Temple and Schur bounds for Mn₂Fe₂ as an open chain of 4

Sites 1, 4 are Mn²⁺ (s = 5/2); sites 2, 3 are Fe³⁺ (s = 5/2). H = Σ J Sᵢ·Sⱼ over 3 bonds (model values, cm⁻¹):
J = 18 on 2–3
J = 11 on 3–4
J = 8 on 1–2
Bound E(S), the lowest energy of total spin S, and find the ground state's spin.

Bounds are rounded outwards (lower ones down, upper ones up), and the squared elements w and the terms of Schur's sum are rounded up. Errors and differences come from the printed numbers.

With S(…) summing spins, H is H₀ = 11 S(2,4)·S₃ plus V = 8 S₁·S₂ + 7 S₂·S₃. If S(2,4) and S(2,3,4) have spins a and b, H₀ has Kambe's levels ε = −5.5 a(a+1) + 5.5 b(b+1) − 48.125. Piece by piece,
  7 S₂·S(1,3) ≥ −7×(5/2)×(5 + 1) = −105
  S₁·S₂ ≥ −(5/2)×(5/2 + 1) = −8.75
Pairs in several pieces get their full J: 7 + 1 = 8 on 1–2. So V ≥ −105 − 8.75 = −113.75.

By Weyl, a sector's nth level is at least its nth ε − 113.75; ρ is this bound for n = 2. Its first Kambe state has ⟨H⟩ = η ≥ E, where each bond of V adds J × projection factors × the dot product of the groups it joins. V's squared elements w to other states follow from 6j symbols, and only nonzero ones are listed. Temple gives E ≥ η − Σw/(ρ − η) if η < ρ. The Schur complement gives E ≥ L if L < ρ and Σ w/(ε − 113.75 − L) ≤ η − L.

S = 0, 6 multiplets: (a, b) = (5, 5/2) at ε = −165, (4, 5/2) at −110, (3, 5/2) at −66, (2, 5/2) at −33, …
  η = −165 + 8×(6/7)×(−35/4) + 7×(1/2)×(−15) = −277.5, and ρ = −223.75.
  To (4, 5/2) at −110: w = (8 − 7)²×275/144 < 1.91
  Temple: E ≥ −277.5 − 1.91/53.75 ≥ −277.5356.
  Schur: L = −277.5356 works, as 1.91/53.7856 ≤ 0.03552 ≤ 0.0356.

S = 1, 15 multiplets: (a, b) = (5, 5/2) at ε = −165, (4, 3/2) at −137.5, (5, 7/2) at −126.5, (4, 5/2) at −110, …
  η = −165 + 8×(6/7)×(−31/4) + 7×(1/2)×(−15) = −3789/14, between −270.6428572 and −270.6428571, and ρ = −251.25.
  To (4, 3/2) at −137.5: w = 8²×77/54 < 91.2593
  To (5, 7/2) at −126.5: w = 8²×75/98 < 48.9796
  To (4, 5/2) at −110: w = (31×8 − 35×7)²×11/7056 < 0.0140307
  To (4, 7/2) at −71.5: w = 8²×25/2646 < 0.604687
  Temple: E ≥ −270.6428572 − 140.8576177/19.3928571 ≥ −277.9063.
  Schur: L = −275.7537 works, as 91.2593/24.5037 + 48.9796/35.5037 + 0.0140307/52.0037 + 0.604687/90.5037 ≤ 3.724307 + 1.3795633 + 0.0002699 + 0.0066814 = 5.1108216 ≤ 5.1108428.

S = 2, 21 multiplets: (a, b) = (5, 5/2) at ε = −165, (4, 3/2) at −137.5, (5, 7/2) at −126.5, (3, 1/2) at −110, …
  η = −165 + 8×(6/7)×(−23/4) + 7×(1/2)×(−15) = −3597/14, between −256.9285715 and −256.9285714, and ρ = −251.25.
  To (4, 3/2) at −137.5: w = 8²×11/3 < 234.667
  To (5, 7/2) at −126.5: w = 8²×405/196 < 132.245
  To (4, 5/2) at −110: w = (23×8 − 35×7)²×11/7056 < 5.80088
  To (4, 7/2) at −71.5: w = 8²×5/196 < 1.63266
  Temple: E ≥ −256.9285715 − 374.34554/5.6785714 ≥ −322.8511, worse than Weyl's −278.75.
  Schur: L = −272.3248 works, as 234.667/21.0748 + 132.245/32.0748 + 5.80088/48.5748 + 1.63266/87.0748 ≤ 11.1349574 + 4.1230187 + 0.1194216 + 0.0187501 = 15.3961478 ≤ 15.3962285.

S = 3, 24 multiplets: (a, b) = (5, 5/2) at ε = −165, (4, 3/2) at −137.5, (5, 7/2) at −126.5, (3, 1/2) at −110, …
  η = −165 + 8×(6/7)×(−11/4) + 7×(1/2)×(−15) = −3309/14, between −236.357143 and −236.357142, and ρ = −251.25.
  To (4, 3/2) at −137.5: w = 8²×11/2 = 352
  To (5, 7/2) at −126.5: w = 8²×675/196 < 220.41
  To (4, 5/2) at −110: w = (11×8 − 35×7)²×11/7056 < 38.427
  To (4, 7/2) at −71.5: w = 8²×25/588 < 2.7211
  Temple fails, as η ≥ ρ.
  Schur: L = −267.3195 works, as 352/16.0695 + 220.41/27.0695 + 38.427/43.5695 + 2.7211/82.0695 ≤ 21.904851 + 8.142375 + 0.881971 + 0.033157 = 30.962354 ≤ 30.962357.

Diagonalization certifies −277.5206496 ≤ E(0) ≤ −277.5206495. Errors from that upper end, relative to η − E ≈ −277.5 + 277.5206495 = 0.0206495, with Schur and Ritz keeping the lowest Kambe states exactly:
  Weyl: ≥ −278.75 (5953%)
  Temple: ≥ −277.5356 (72%)
  1 state: ≥ −277.5356 (72%), ≤ −277.5 (100%)
  2 states: ≥ −277.5206556 (0.030%), ≤ −277.5206410 (0.041%)
Second-order perturbation theory, −277.5 − 1.91/55 ≈ −277.5347, is too low by 68% of η − E.

For other spins Weyl gives E(4) ≥ −278.75 from (5, 5/2), E(5) ≥ −278.75 from (5, 5/2), E(6) ≥ −240.25 from (5, 7/2), and no less for the rest. Schur improves that to E(4) ≥ −260.5827 and E(5) ≥ −244.2891. So S = 0 is lowest, by between −275.7537 + 277.5206495 = 1.7669495 and −270.6428571 + 277.5206496 = 6.8777925 cm⁻¹.